# A lower bound from sets of anticommuting Pauli strings: the out-of-plane π electrons of ketene with its C1–C2 bond stretched to 1.50 Å

Ketene (C₂H₂O, SMILES C=C=O, with its heavy atoms numbered from the left), with its C1–C2 bond stretched from 1.29 to 1.50 Å. Bond lengths in Å: C2–O 1.16. We keep 4 electrons in 3 localized RHF/cc-pVDZ orbitals, and freeze the other 18. Filled in the mean field: 1 = π(C2–O), 2 = π(C1–C2). Empty: 3 = π*(C1–C2–O). Only the repulsion integrals that round to at least 20 millihartree in size are kept, and the mean field of the others is included in h.

H = Σ h_pq E_pq + ½ Σ (pq|rs) (E_pq E_rs − δ_qr E_ps), where E_pq = a†_p↑ a_q↑ + a†_p↓ a_q↓. It is defined by these rounded integrals, in units of 5 millihartree, with h_pq = h_qp and (pq|rs) = (qp|rs) = (rs|pq). Any others are zero.
h11 = −365, h22 = −268, h33 = −247, h12 = −20, h13 = −10, h23 = 28
(11|11) = 138, (11|22) = 52, (11|33) = 86, (22|22) = 90, (22|33) = 81, (33|33) = 98
(13|13) = 18, (23|23) = 22
(11|13) = 26, (11|23) = −18, (22|13) = −12, (22|23) = 8, (33|12) = 5, (33|13) = −5, (33|23) = −11
(12|23) = −6

Proved bounds are rounded outwards, and the gaps between them come from the printed numbers. Means, estimates and other approximate numbers below are rounded one at a time, so a list of them can miss its exact total in the last digit, and one that shows as zero may just be small. The bounds and gains that are used to compare choices come from unrounded coefficients, so a proof with rounded ones can differ from them. Choices that are combined are tuned again together, so their gains do not simply add.

The aim is to bound the lowest energy E with two up and two down electrons from below, mainly by using which terms of H anticommute.

## Pauli strings

Give each spin orbital a qubit, and write a string as its 3 up qubits, a dot and its 3 down qubits. The Jordan–Wigner mapping turns an occupation into (1 − Z)/2, and a hop a†_p a_q + a†_q a_p into (XZ…ZX + YZ…ZY)/2, running from p to q. With fixed numbers of up and down electrons, exchanging X and Y in a half that has an even number of each, as all of ours do, leaves a string's mean unchanged, and so does exchanging the two halves, in a ground state that is even or odd under reversing all spins. So we may add up the coefficients of such equivalent strings, and later use whichever of them is convenient. Then E is the mean, in that ground state, of
−599.5 + 167 ZII·III + 101 IZI·III + 51 IIZ·III + 26 ZZI·III + 34 ZIZ·III + 34.5 ZII·ZII + 26 ZII·IZI + 43 ZII·IIZ + 29.5 IZZ·III + 22.5 IZI·IZI + 40.5 IZI·IIZ + 24.5 IIZ·IIZ − 30 XXI·III − 5 XXZ·III − 5 XXI·IIZ + 6 XIX·III − 17 XZX·III − 26 XZX·ZII + 12 XZX·IZI + 5 XZX·IIZ + 17 IXX·III + 18 ZXX·III + 18 IXX·ZII − 8 IXX·IZI + 11 IXX·IIZ − 12 XXI·IXX + 18 XZX·XZX + 22 IXX·IXX

Each string P has P² = 1, so 1 ± P = (1 ± P)²/2 is a square. Bounding every string by itself gives E ≥ −599.5 − 829.5 = −1429.

## A trial state

H is small enough to diagonalize numerically, so we use the ground state and its energy to choose a short trial state, allowing up to nine configurations and 36 determinants in all. For an upper bound, mix these configurations, where |220⟩ means a†_1↑ a†_1↓ a†_2↑ a†_2↓ acting on the vacuum, and so on:
φ1 = |220⟩
φ2 = |202⟩
φ3 = |022⟩
The determinant |220⟩ has the energy −2·365 − 2·268 + 138 + 90 + 4·52 = −830. By the Slater–Condon rules, the lower triangle of ⟨φi|H + 830|φj⟩ is
φ1: 0
φ2: 22, 150
φ3: 18, 0, 268
Take ψ = 20 φ1 − 3 φ2 − φ3. Then ⟨ψ|H + 830|ψ⟩ = −1742 and ⟨ψ|ψ⟩ = 410, so E ≤ −830 − 1742/410 ≤ −834.24.

## Using the numbers of electrons

A term c P wastes |c| + c ⟨P⟩, which we work out, like the later slacks and sums of squares, from unrounded means. In ψ, the strings with only Z waste about 372.9, and the others waste 221.8. But the numbers of electrons are fixed, so
M↑ = 1 + ZII·III + IZI·III + IIZ·III
is zero. So we can add ½ (M B + B M) for any B, which is the product M B without the pairs of strings that anticommute. Each string in B adds its coefficient to all its products with a single Z, so it can reduce several of them at once. We can also subtract a product (1 ± P)(1 ± P′) of commuting strings, which is a square, and wastes little if one factor nearly vanishes in ψ. We let B have a constant, each single Z and each hop with a nonzero (pq|rr), and allow every product in which P and P′ are single Z, or are ZZ that share a Z. We expect good multiples to cancel the strings whose signs are wrong for ψ, and to leave large ones with the right sign, as the next step will need those. To find the multiples, we don't use ψ, but look ahead, and tune them for a high bound together with sets of anticommuting strings of any size, with a small penalty on the products. We keep those multiples throughout, though others may suit single strings or pairs better. With multiples that were tuned numerically, together with anticommuting sets, adding
M↑ (−53.25 − 19.75 ZII·III − 6.25 IZI·III − 3 IIZ·III − 34.5 III·ZII − 22.5 III·IZI − 7.75 III·IIZ + 5 XXI·III − 6 IXX·III + 5.75 III·XZX − 11 III·IXX)
and subtracting
6.5(1 − IIZ·III)(1 − III·IIZ) + 10.25(1 + IZZ·III)(1 + IZI·IIZ)
leaves the constant −698.5 and these strings.

| string | coefficient | mean in ψ |
| --- | --- | --- |
| ZII·III | 59.5 | −1.00 |
| IZI·III | 19 | −0.96 |
| ZIZ·III | 11.25 | −0.96 |
| ZII·IZI | −31 | 0.95 |
| ZII·IIZ | 0.75 | −0.96 |
| IZZ·III | 10 | −1.00 |
| XXI·III | −25 | 0.00 |
| XXI·IIZ | −5 | 0.00 |
| XIX·III | 6 | 0.00 |
| XZX·III | −11.25 | 0.00 |
| XZX·ZII | −20.25 | 0.00 |
| XZX·IZI | 17.75 | 0.00 |
| XZX·IIZ | 10.75 | 0.00 |
| ZXX·III | 12 | 0.00 |
| IXX·ZII | 7 | 0.00 |
| IXX·IZI | −19 | 0.00 |
| XXI·IXX | −12 | 0.00 |
| XZX·XZX | 18 | −0.10 |
| IXX·IXX | 22 | −0.29 |

The products waste about 0.7. Now the strings with only Z waste about 3.2 and the others 177.8, and bounding each by itself gives E ≥ −698.5 − 317.5 = −1016.

## Pairs of anticommuting strings

Two strings anticommute when the number of places at which they have different letters, neither of them I, is odd. If all the strings in A = Σ c P anticommute with each other, their cross terms cancel and A² = Σ c². So for any r ≥ √(Σ c²), r + A ≥ (r + A)²/2r ≥ 0, and the whole set costs r in place of Σ |c|. We take r to be that root, rounded up. A small term x that joins a large term z then adds only about x²/2z. So we expect a string whose mean is small to do best with a partner that is large and already has the right sign. A large string can be divided among several sets, and it is best divided in proportion to the sizes of its partners.

Searching numerically through the 124 inequivalent pairs for the best bound, and then dropping any that add little, gives these.

| set | r | slack in ψ |
| --- | --- | --- |
| 14.1 ZII·III − 15.3 XXI·III | 20.81 | 6.78 |
| −9 ZII·IZI − 9.7 XXI·III | 13.24 | 4.68 |
| −5.5 ZII·IZI + 6 YIY·III | 8.14 | 2.91 |
| 10.4 ZII·III − 11.25 XZX·III | 15.33 | 4.98 |
| 18.6 ZII·III − 20.25 XZX·ZII | 27.5 | 8.99 |
| 16.4 ZII·III + 17.75 XZX·IZI | 24.17 | 7.85 |
| −9.9 ZII·IZI + 10.75 XZX·IIZ | 14.62 | 5.20 |
| 11.25 ZIZ·III + 12 ZXX·III | 16.45 | 5.69 |
| 10.5 IZI·III − 10.5 IYY·IZI | 14.85 | 4.81 |
| 10 IZZ·III + 10.8 XZX·XZX | 14.72 | 3.72 |
| −6.6 ZII·IZI + 7.2 XZX·YZY | 9.77 | 2.79 |
| 7 IYY·ZII − 7 IYY·XXI | 9.9 | 9.90 |
| 8.5 IZI·III + 8.5 IYY·IYY | 12.03 | 1.42 |
| −8.5 IYY·IZI + 8.5 IYY·IYY | 12.03 | 9.54 |
| −5 IYY·XXI + 5 IYY·IYY | 7.08 | 5.62 |

That leaves, outside any set,
0.75 ZII·IIZ − 5 XXI·IIZ
whose sizes add up to 5.75, with a slack of about 5.03 in ψ.
Hence E ≥ −698.5 − 20.81 − 13.24 − 8.14 − 15.33 − 27.5 − 24.17 − 14.62 − 16.45 − 14.85 − 14.72 − 9.77 − 9.9 − 12.03 − 12.03 − 7.08 − 5.75 = −924.89.

## Larger sets

The same square shows that the means of anticommuting strings obey the uncertainty relation Σ ⟨P⟩² ≤ 1. The bound above, with its best shares, would be reached if each string had the mean −c/r of its set, or ±1 outside any set. A larger set can help only if those means break the relation. Repeat the numerical search, with sets of any size. Its result includes seven larger sets. The table has the three with the largest r, and for comparison four random sets, cut to their three largest strings. The last column is what each would add alone to the pairs' bound (computed, not proved).

| source | strings | means that reach the bound | their sum of squares | the same sum in ψ | gain |
| --- | --- | --- | --- | --- | --- |
| the search | ZII·IZI, XXI·III, XZX·IZI, IZI·IXX, IYY·XXI, IYY·IYY | 0.68, 0.74, −0.74, 0.71, 0.71, −0.71 | 3.04 | 0.99 | 24.0 |
| the search | ZII·III, XXI·III, XZX·ZII, XZX·XZX | −0.68, 0.74, 0.74, −0.74 | 2.08 | 1.00 | 14.9 |
| the search | IZI·III, XXI·III, ZXX·III | −0.71, 0.74, −0.73 | 1.57 | 0.91 | 3.2 |
| random | ZII·III, YIY·III, XXI·IXX | −0.68, −0.74, 0.71 | 1.50 | 0.99 | 2.5 |
| random | XXI·III, XZX·ZII, XZX·XZX | 0.74, 0.74, −0.74 | 1.62 | 0.01 | 3.2 |
| random | XZX·ZII, III·XIX, IXX·IYY | 0.74, −0.74, −0.71 | 1.58 | 0.09 | 3.3 |
| random | XZX·ZII, III·XZX, ZII·IXX | 0.74, 0.74, −0.71 | 1.58 | 0.00 | 3.2 |

In full, that search gives these sets.

| set | r | slack in ψ |
| --- | --- | --- |
| 10 IZZ·III − 2 XXI·III + 6 YIY·III | 11.84 | 1.89 |
| 14 ZII·III − 3 XXI·III − 11.25 XZX·III | 18.21 | 4.28 |
| 19 IZI·III − 3.8 XXI·III + 12 ZXX·III | 22.8 | 4.63 |
| 28.8 ZII·III − 6.2 XXI·III − 20.25 XZX·ZII + 11.4 XZX·XZX | 37.53 | 7.76 |
| 16.7 ZII·III − 5 XXI·IIZ + 10.75 XZX·IIZ − 3.2 YYI·IXX + 6.6 YZY·YZY | 21.76 | 4.50 |
| 11.25 ZIZ·III − 2.2 XXI·III + 7 IYY·ZII − 2 IYY·XXI | 13.58 | 2.82 |
| −31 ZII·IZI − 7.8 XXI·III + 17.75 XZX·IZI − 19 IZI·IXX − 6.8 IYY·XXI + 22 IYY·IYY | 47.21 | 11.28 |

That leaves, outside any set,
0.75 ZII·IIZ
whose sizes add up to 0.75, with a slack of about 0.03 in ψ.
Hence E ≥ −698.5 − 11.84 − 18.21 − 22.8 − 37.53 − 21.76 − 13.58 − 47.21 − 0.75 = −872.18.

## Result

So −872.18 ≤ E ≤ −834.24 is proved for this Hamiltonian. The window is 37.94 wide (about 190 millihartree). Diagonalizing in floating point gives E ≈ −834.60, which isn't part of the proof.

# The same method for the out-of-plane π electrons of ketene with its C1–C2 bond stretched to 1.80 Å

Ketene (C₂H₂O, SMILES C=C=O, with its heavy atoms numbered from the left), with its C1–C2 bond stretched from 1.29 to 1.80 Å. Bond lengths in Å: C2–O 1.16. We keep 4 electrons in 3 localized RHF/cc-pVDZ orbitals, and freeze the other 18. Filled in the mean field: 1 = π(C2–O), 2 = π(C1–C2). Empty: 3 = π*(C1–C2–O). Only the repulsion integrals that round to at least 20 millihartree in size are kept, and the mean field of the others is included in h.

H = Σ h_pq E_pq + ½ Σ (pq|rs) (E_pq E_rs − δ_qr E_ps), where E_pq = a†_p↑ a_q↑ + a†_p↓ a_q↓. It is defined by these rounded integrals, in units of 5 millihartree, with h_pq = h_qp and (pq|rs) = (qp|rs) = (rs|pq). Any others are zero.
h11 = −353, h22 = −243, h33 = −247, h12 = −12, h13 = −6, h23 = 17
(11|11) = 134, (11|22) = 45, (11|33) = 93, (22|22) = 90, (22|33) = 66, (33|33) = 100
(13|13) = 22, (23|23) = 16
(11|13) = 24, (11|23) = −18, (22|13) = −9, (22|23) = 14, (33|12) = 4, (33|13) = −5, (33|23) = −14
(12|13) = −5

The aim is to bound the lowest energy E with two up and two down electrons from below, mainly by using which terms of H anticommute.

## Pauli strings

Give each spin orbital a qubit, and write a string as its 3 up qubits, a dot and its 3 down qubits. With fixed numbers of up and down electrons, exchanging X and Y in a half that has an even number of each, as all of ours do, leaves a string's mean unchanged, and so does exchanging the two halves, in a ground state that is even or odd under reversing all spins. So we may add up the coefficients of such equivalent strings, and later use whichever of them is convenient. Then E is the mean, in that ground state, of
−577 + 159 ZII·III + 95 IZI·III + 57 IIZ·III + 22.5 ZZI·III + 35.5 ZIZ·III + 33.5 ZII·ZII + 22.5 ZII·IZI + 46.5 ZII·IIZ + 25 IZZ·III + 22.5 IZI·IZI + 33 IZI·IIZ + 25 IIZ·IIZ − 16 XXI·III − 4 XXZ·III − 4 XXI·IIZ + 9 XIX·III − 11 XZX·III − 24 XZX·ZII + 9 XZX·IZI + 5 XZX·IIZ + 3 IXX·III + 13 ZXX·III + 18 IXX·ZII − 14 IXX·IZI + 14 IXX·IIZ − 10 XXI·XZX + 22 XZX·XZX + 16 IXX·IXX

Bounding every string by itself gives E ≥ −577 − 769 = −1346.

## A trial state

H is small enough to diagonalize numerically, so we use the ground state and its energy to choose a short trial state, allowing up to nine configurations and 36 determinants in all. For an upper bound, mix these configurations, where |220⟩ means a†_1↑ a†_1↓ a†_2↑ a†_2↓ acting on the vacuum, and so on:
φ1 = |220⟩
φ2 = |022⟩
φ3 = |202⟩
The determinant |220⟩ has the energy −2·353 − 2·243 + 134 + 90 + 4·45 = −788. By the Slater–Condon rules, the lower triangle of ⟨φi|H + 788|φj⟩ is
φ1: 0
φ2: 22, 230
φ3: 16, 0, 150
Take ψ = 10 φ1 − φ2 − φ3. Then ⟨ψ|H + 788|ψ⟩ = −380 and ⟨ψ|ψ⟩ = 102, so E ≤ −788 − 380/102 ≤ −791.72.

## Using the numbers of electrons

A term c P wastes |c| + c ⟨P⟩, which we work out, like the later slacks and sums of squares, from unrounded means. In ψ, the strings with only Z waste about 369.7, and the others waste 184.5. But the numbers of electrons are fixed, so
M↑ = 1 + ZII·III + IZI·III + IIZ·III
is zero. So we can add ½ (M B + B M) for any B, which is the product M B without the pairs of strings that anticommute. With multiples that were tuned numerically, together with anticommuting sets, adding
M↑ (−70.75 − 23 ZII·III − 1.75 IZI·III − 10 IIZ·III − 33.5 III·ZII − 22.5 III·IZI − 10.5 III·IIZ + 4 XXI·III − 1.5 IXX·III + 1.5 III·XZX − 1.5 III·IXX)
and subtracting
16.25(1 − IIZ·III)(1 − III·IIZ) + 2.5(1 + ZIZ·III)(1 + ZII·IIZ)
leaves the constant −701.25 and these strings.

| string | coefficient | mean in ψ |
| --- | --- | --- |
| ZII·III | 31.75 | −0.98 |
| IIZ·III | −1.75 | 0.96 |
| ZZI·III | −2.25 | 0.96 |
| ZII·IZI | −33.5 | 0.96 |
| IZZ·III | 13.25 | −0.98 |
| IIZ·IIZ | −4.25 | 1.00 |
| XXI·III | −12 | 0.00 |
| XXI·IIZ | −4 | 0.00 |
| XIX·III | 9 | 0.00 |
| XZX·III | −9.5 | 0.00 |
| XZX·ZII | −22.5 | 0.00 |
| XZX·IZI | 10.5 | 0.00 |
| XZX·IIZ | 6.5 | 0.00 |
| ZXX·III | 11.5 | 0.00 |
| IXX·ZII | 16.5 | 0.00 |
| IXX·IZI | −15.5 | 0.00 |
| IXX·IIZ | 12.5 | 0.00 |
| XXI·XZX | −10 | 0.00 |
| XZX·XZX | 22 | −0.20 |
| IXX·IXX | 16 | −0.20 |

The products waste about 1.4. Now the strings with only Z waste about 2.4 and the others 170.5, and bounding each by itself gives E ≥ −701.25 − 264.75 = −966.

## Pairs of anticommuting strings

Searching numerically through the 146 inequivalent pairs for the best bound, and then dropping any that add little, gives these.

| set | r | slack in ψ |
| --- | --- | --- |
| 11 ZII·III − 12 XXI·III | 16.28 | 5.50 |
| −4.1 ZII·IZI − 4 XXI·IIZ | 5.73 | 1.79 |
| −9.1 ZII·IZI + 9 YIY·III | 12.8 | 4.06 |
| −9.6 ZII·IZI − 9.5 XZX·III | 13.51 | 4.29 |
| 20.75 ZII·III − 22.5 XZX·ZII | 30.61 | 10.27 |
| −10.7 ZII·IZI + 10.5 XZX·IZI | 15 | 4.72 |
| −15.5 IYY·IZI + 16.5 ZII·IXX | 22.64 | 22.64 |
| 11.5 ZXX·III + 12.5 IIZ·IXX | 16.99 | 16.99 |
| −4.25 IIZ·IIZ − 4 YYI·XZX | 5.84 | 1.59 |
| 6.5 XZX·IIZ − 6 YYI·XZX | 8.85 | 8.85 |
| 13.25 IZZ·III + 10 XZX·XZX | 16.61 | 1.66 |
| 12 XZX·XZX + 16 IXX·IYY | 20 | 14.51 |

That leaves, outside any set,
−1.75 IIZ·III − 2.25 ZZI·III
whose sizes add up to 4, with a slack of about 0.16 in ψ.
Hence E ≥ −701.25 − 16.28 − 5.73 − 12.8 − 13.51 − 30.61 − 15 − 22.64 − 16.99 − 5.84 − 8.85 − 16.61 − 20 − 4 = −890.11.

## Larger sets

Repeat the numerical search, with sets of any size. Its result includes ten larger sets. The table has the three with the largest r, and for comparison four random sets, cut to their three largest strings. The last column is what each would add alone to the pairs' bound (computed, not proved).

| source | strings | means that reach the bound | their sum of squares | the same sum in ψ | gain |
| --- | --- | --- | --- | --- | --- |
| the search | ZII·IZI, XXI·III, XZX·IIZ, IZI·IXX, XZX·XZX, IYY·IXX | 0.71, 0.74, −0.73, 0.68, −0.60, −0.80 | 3.05 | 1.00 | 16.3 |
| the search | ZII·IZI, XZX·ZII, III·XXI, ZII·IYY, YYI·XZX, YZY·XZX | 0.71, 0.74, 0.74, −0.73, 0.68, −0.60 | 2.95 | 0.96 | 9.6 |
| the search | ZII·III, XXI·III, YIY·III | −0.68, 0.74, −0.70 | 1.49 | 0.96 | 3.6 |
| random | ZII·IZI, XXI·XZX, IXX·IXX | 0.71, 0.68, −0.80 | 1.61 | 0.96 | 1.8 |
| random | YIY·III, IIZ·IXX, IXX·IYY | −0.70, −0.74, −0.80 | 1.67 | 0.04 | 2.3 |
| random | IXX·IIZ, YZY·XZX, IYY·IYY | −0.74, −0.60, −0.80 | 1.54 | 0.08 | 3.1 |
| random | IYY·IIZ, ZII·XZX, YYI·XZX | −0.74, 0.74, 0.68 | 1.55 | 0.00 | 1.1 |

In full, that search gives these sets.

| set | r | slack in ψ |
| --- | --- | --- |
| 16.35 ZII·III − 2.6 XXI·III + 9 YIY·III | 18.85 | 2.82 |
| 7.9 ZII·III − 1.2 XXI·III − 4.3 XZX·III | 9.08 | 1.33 |
| −0.9 IIZ·IIZ − 2.2 XZX·III + 3 IXX·ZII − 1.6 ZII·XZX + 2.1 IIZ·IXX − 0.4 XXI·XZX | 4.67 | 3.77 |
| −3.35 IIZ·IIZ − 5.8 XZX·ZII + 11.5 ZYY·III + 7.2 IZI·XZX + 7.6 IIZ·IXX − 1.5 YYI·XZX − 1.5 XZX·XXI | 17.07 | 13.72 |
| 7.5 ZII·III − 1.2 XXI·III − 2.9 XZX·ZII − 0.8 XZX·XXI + 2.8 XZX·XZX | 8.64 | 0.74 |
| −12.2 ZII·IZI − 7 XZX·ZII − 2.9 III·XXI + 13.5 ZII·IYY − 1.8 YYI·XZX + 6.8 YZY·XZX | 20.93 | 7.88 |
| 13.25 IZZ·III − 2.9 XXI·IIZ − 5.2 XZX·ZII − 1.4 YYI·XZX − 1.4 XZX·XXI + 5 YZY·XZX | 15.49 | 1.52 |
| −3.6 ZII·IZI − 1.1 XXI·IIZ − 3 XZX·III + 2.8 IIZ·IXX − 0.5 XXI·XZX + 2.7 IXX·IXX | 6.21 | 2.22 |
| −13.2 ZII·IZI − 3.1 XXI·III + 6.5 XZX·IIZ − 11.6 IZI·IXX + 7.4 XZX·XZX + 9.9 IYY·IXX | 22.66 | 6.59 |
| −4.5 ZII·IZI + 3.3 XZX·IZI − III·XXI − 3.9 IZI·IYY − 0.7 XXI·XZX + 3.4 IYY·IYY | 7.71 | 2.72 |

That leaves, outside any set,
−1.75 IIZ·III − 2.25 ZZI·III
whose sizes add up to 4, with a slack of about 0.16 in ψ.
Hence E ≥ −701.25 − 18.85 − 9.08 − 4.67 − 17.07 − 8.64 − 20.93 − 15.49 − 6.21 − 22.66 − 7.71 − 4 = −836.56.

## Result

So −836.56 ≤ E ≤ −791.72 is proved for this Hamiltonian. The window is 44.84 wide (about 224 millihartree). Diagonalizing in floating point gives E ≈ −792.07, which isn't part of the proof.

# The same method for the out-of-plane π electrons of ketene with its C1–C2 bond stretched to 2.15 Å

Ketene (C₂H₂O, SMILES C=C=O, with its heavy atoms numbered from the left), with its C1–C2 bond stretched from 1.29 to 2.15 Å. Bond lengths in Å: C2–O 1.16. We keep 4 electrons in 3 localized RHF/cc-pVDZ orbitals, and freeze the other 18. Filled in the mean field: 1 = π(C2–O), 2 = p(C1). Empty: 3 = π*(C2–O). Only the repulsion integrals that round to at least 20 millihartree in size are kept, and the mean field of the others is included in h.

H = Σ h_pq E_pq + ½ Σ (pq|rs) (E_pq E_rs − δ_qr E_ps), where E_pq = a†_p↑ a_q↑ + a†_p↓ a_q↓. It is defined by these rounded integrals, in units of 5 millihartree, with h_pq = h_qp and (pq|rs) = (qp|rs) = (rs|pq). Any others are zero.
h11 = −334, h22 = −231, h33 = −236, h12 = −5, h13 = 11, h23 = −6
(11|11) = 130, (11|22) = 36, (11|33) = 101, (22|22) = 99, (22|33) = 49, (33|33) = 109
(13|13) = 26, (23|23) = 6
(11|13) = −23, (11|23) = 11, (22|13) = 6, (22|23) = −13, (33|13) = 5, (33|23) = 11
(12|13) = 4

The aim is to bound the lowest energy E with two up and two down electrons from below, mainly by using which terms of H anticommute.

## Pauli strings

Give each spin orbital a qubit, and write a string as its 3 up qubits, a dot and its 3 down qubits. With fixed numbers of up and down electrons, exchanging X and Y in a half that has an even number of each, as all of ours do, leaves a string's mean unchanged, and so does exchanging the two halves, in a ground state that is even or odd under reversing all spins. So we may add up the coefficients of such equivalent strings, and later use whichever of them is convenient. Then E is the mean, in that ground state, of
−546.5 + 145 ZII·III + 99.5 IZI·III + 47.5 IIZ·III + 18 ZZI·III + 37.5 ZIZ·III + 32.5 ZII·ZII + 18 ZII·IZI + 50.5 ZII·IIZ + 21.5 IZZ·III + 24.75 IZI·IZI + 24.5 IZI·IIZ + 27.25 IIZ·IIZ − 10 XXI·III − 6 XIX·III + 16 XZX·III + 23 XZX·ZII − 6 XZX·IZI − 5 XZX·IIZ + 4 IXX·III − 7 ZXX·III − 11 IXX·ZII + 13 IXX·IZI − 11 IXX·IIZ + 8 XXI·XZX + 26 XZX·XZX + 6 IXX·IXX

Bounding every string by itself gives E ≥ −546.5 − 698.5 = −1245.

## A trial state

H is small enough to diagonalize numerically, so we use the ground state and its energy to choose a short trial state, allowing up to nine configurations and 36 determinants in all. For an upper bound, mix these configurations, where |↑2↓⟩ means a†_1↑ a†_2↑ a†_2↓ a†_3↓ acting on the vacuum, and so on:
φ1 = |220⟩
φ2 = |022⟩
φ3 = |↑2↓⟩ − |↓2↑⟩
The determinant |220⟩ has the energy −2·334 − 2·231 + 130 + 99 + 4·36 = −757. By the Slater–Condon rules, the lower triangle of ⟨φi|H + 757|φj⟩ is
φ1: 0
φ2: 26, 215
φ3: 0, 56, 230
Take ψ = 50 φ1 − 6 φ2 + 2 φ3. Then ⟨ψ|H + 757|ψ⟩ = −8284 and ⟨ψ|ψ⟩ = 2544, so E ≤ −757 − 8284/2544 ≤ −760.25.

## Using the numbers of electrons

A term c P wastes |c| + c ⟨P⟩, which we work out, like the later slacks and sums of squares, from unrounded means. In ψ, the strings with only Z waste about 339.3, and the others waste 145.4. But the numbers of electrons are fixed, so
M↑ = 1 + ZII·III + IZI·III + IIZ·III
is zero. So we can add ½ (M B + B M) for any B, which is the product M B without the pairs of strings that anticommute. With multiples that were tuned numerically, together with anticommuting sets, adding
M↑ (−71 − 14.5 ZII·III − 3.5 IZI·III − 5 IIZ·III − 32.5 III·ZII − 24.75 III·IZI − 2.25 III·XZX − 2.75 III·IXX)
and subtracting
0.25(1 + IZI·III)(1 − III·IIZ) + 14.25(1 − IIZ·III)(1 − III·IIZ) + 18(1 + ZIZ·III)(1 + ZII·IIZ)
leaves the constant −673 and these strings.

| string | coefficient | mean in ψ |
| --- | --- | --- |
| ZII·III | 27 | −0.97 |
| IIZ·III | 0.25 | 0.97 |
| ZII·IZI | −39.25 | 0.97 |
| IZZ·III | 13 | −0.97 |
| IIZ·IIZ | −5 | 0.99 |
| XXI·III | −10 | 0.00 |
| XIX·III | −6 | −0.07 |
| XZX·III | 13.75 | 0.07 |
| XZX·ZII | 20.75 | −0.09 |
| XZX·IZI | −8.25 | −0.07 |
| XZX·IIZ | −7.25 | 0.09 |
| IXX·III | 1.25 | 0.00 |
| ZXX·III | −7 | 0.00 |
| IXX·ZII | −13.75 | 0.00 |
| IXX·IZI | 10.25 | 0.00 |
| IXX·IIZ | −13.75 | 0.00 |
| XXI·XZX | 8 | 0.00 |
| XZX·XZX | 26 | −0.23 |
| IXX·IXX | 6 | 0.00 |

The products waste about 0.8. Now the strings with only Z waste about 3.0 and the others 145.4, and bounding each by itself gives E ≥ −673 − 236.5 = −909.5.

## Pairs of anticommuting strings

Searching numerically through the 132 inequivalent pairs for the best bound, and then dropping any that add little, gives these.

| set | r | slack in ψ |
| --- | --- | --- |
| 8.9 ZII·III + 7.75 XZX·III | 11.81 | 3.73 |
| 18.1 ZII·III + 15.55 XZX·ZII | 23.87 | 4.97 |
| −10 XXI·III − 8.25 XZX·IZI | 12.97 | 13.54 |
| 6 XZX·III − 7 ZYY·III | 9.22 | 9.64 |
| −6 XIX·III + 5.2 ZII·XZX | 7.94 | 7.90 |
| −5 IIZ·IIZ − 7.25 IIZ·XZX | 8.81 | 3.20 |
| −11.8 ZII·IZI − 13.75 ZII·IXX | 18.12 | 6.69 |
| −8.8 ZII·IZI + 10.25 IZI·IXX | 13.51 | 4.99 |
| −11.75 ZII·IZI − 13.75 IIZ·IXX | 18.09 | 6.71 |
| −6.9 ZII·IZI + 8 YYI·YZY | 10.57 | 3.89 |
| 13 IZZ·III + 17.8 XZX·XZX | 22.05 | 5.32 |
| 8.2 XZX·XZX + 6 IXX·IYY | 10.17 | 8.26 |

That leaves, outside any set,
0.25 IIZ·III + 1.25 IXX·III
whose sizes add up to 1.5, with a slack of about 1.74 in ψ.
Hence E ≥ −673 − 11.81 − 23.87 − 12.97 − 9.22 − 7.94 − 8.81 − 18.12 − 13.51 − 18.09 − 10.57 − 22.05 − 10.17 − 1.5 = −841.63.

## Larger sets

Repeat the numerical search, with sets of any size. Its result includes six larger sets. The table has the three with the largest r, and for comparison four random sets, cut to their three largest strings. The last column is what each would add alone to the pairs' bound (computed, not proved).

| source | strings | means that reach the bound | their sum of squares | the same sum in ψ | gain |
| --- | --- | --- | --- | --- | --- |
| the search | ZII·III, XXI·III, XZX·ZII, XZX·XXI, XZX·XZX | −0.76, 0.77, −0.65, −0.76, −0.81 | 2.82 | 1.00 | 14.5 |
| the search | ZII·IZI, XXI·III, XZX·III, ZII·IXX | 0.65, 0.77, −0.65, 0.76 | 2.02 | 0.94 | 6.5 |
| the search | ZII·IZI, XXI·III, XZX·IIZ, IZI·IXX, XZX·XZX, IYY·IXX | 0.65, 0.77, 0.82, −0.76, −0.81, −0.59 | 3.27 | 1.00 | 14.4 |
| random | IIZ·III, XIX·III, IYY·ZII | −1.00, 0.76, 0.76 | 2.15 | 0.94 | 0.6 |
| random | ZII·IZI, IIZ·IXX, XZX·YZY | 0.65, 0.76, −0.81 | 1.65 | 0.99 | 5.2 |
| random | IZZ·III, XXI·III, XZX·III | −0.59, 0.77, −0.65 | 1.37 | 0.94 | 0.6 |
| random | XZX·ZII, IXX·IIZ, YZY·XZX | −0.65, 0.76, −0.81 | 1.65 | 0.06 | 3.4 |

In full, that search gives these sets.

| set | r | slack in ψ |
| --- | --- | --- |
| −17.55 ZII·IZI − 2.8 XXI·III + 13.75 XZX·III − 13.75 ZII·IXX | 26.35 | 10.30 |
| −5 IIZ·IIZ + 5.1 XZX·ZII − 7 ZYY·III − 8.25 IZI·XZX − 7.75 IIZ·IXX + 1.4 YYI·XZX + 1.4 XZX·XXI | 15.24 | 10.39 |
| 27 ZII·III − 3.4 XXI·III + 10.55 XZX·ZII + 2.7 XZX·XXI + 12.1 XZX·XZX | 31.72 | 1.82 |
| 13 IZZ·III − 1.6 XXI·III + 5.1 XZX·ZII + 1.4 XZX·XXI + 5.9 XZX·XZX | 15.31 | 0.90 |
| −7.9 ZII·IZI − 6 XIX·III − 6 IIZ·IXX + 1.1 YYI·XZX + 2.2 IYY·IXX | 11.86 | 4.62 |
| −13.8 ZII·IZI − 2.2 XXI·III − 7.25 XZX·IIZ + 10.25 IZI·IXX + 8 XZX·XZX + 3.8 IYY·IXX | 20.77 | 4.90 |

That leaves, outside any set,
0.25 IIZ·III + 1.25 IXX·III
whose sizes add up to 1.5, with a slack of about 1.74 in ψ.
Hence E ≥ −673 − 26.35 − 15.24 − 31.72 − 15.31 − 11.86 − 20.77 − 1.5 = −795.75.

## Result

So −795.75 ≤ E ≤ −760.25 is proved for this Hamiltonian. The window is 35.50 wide (about 178 millihartree). Diagonalizing in floating point gives E ≈ −760.51, which isn't part of the proof.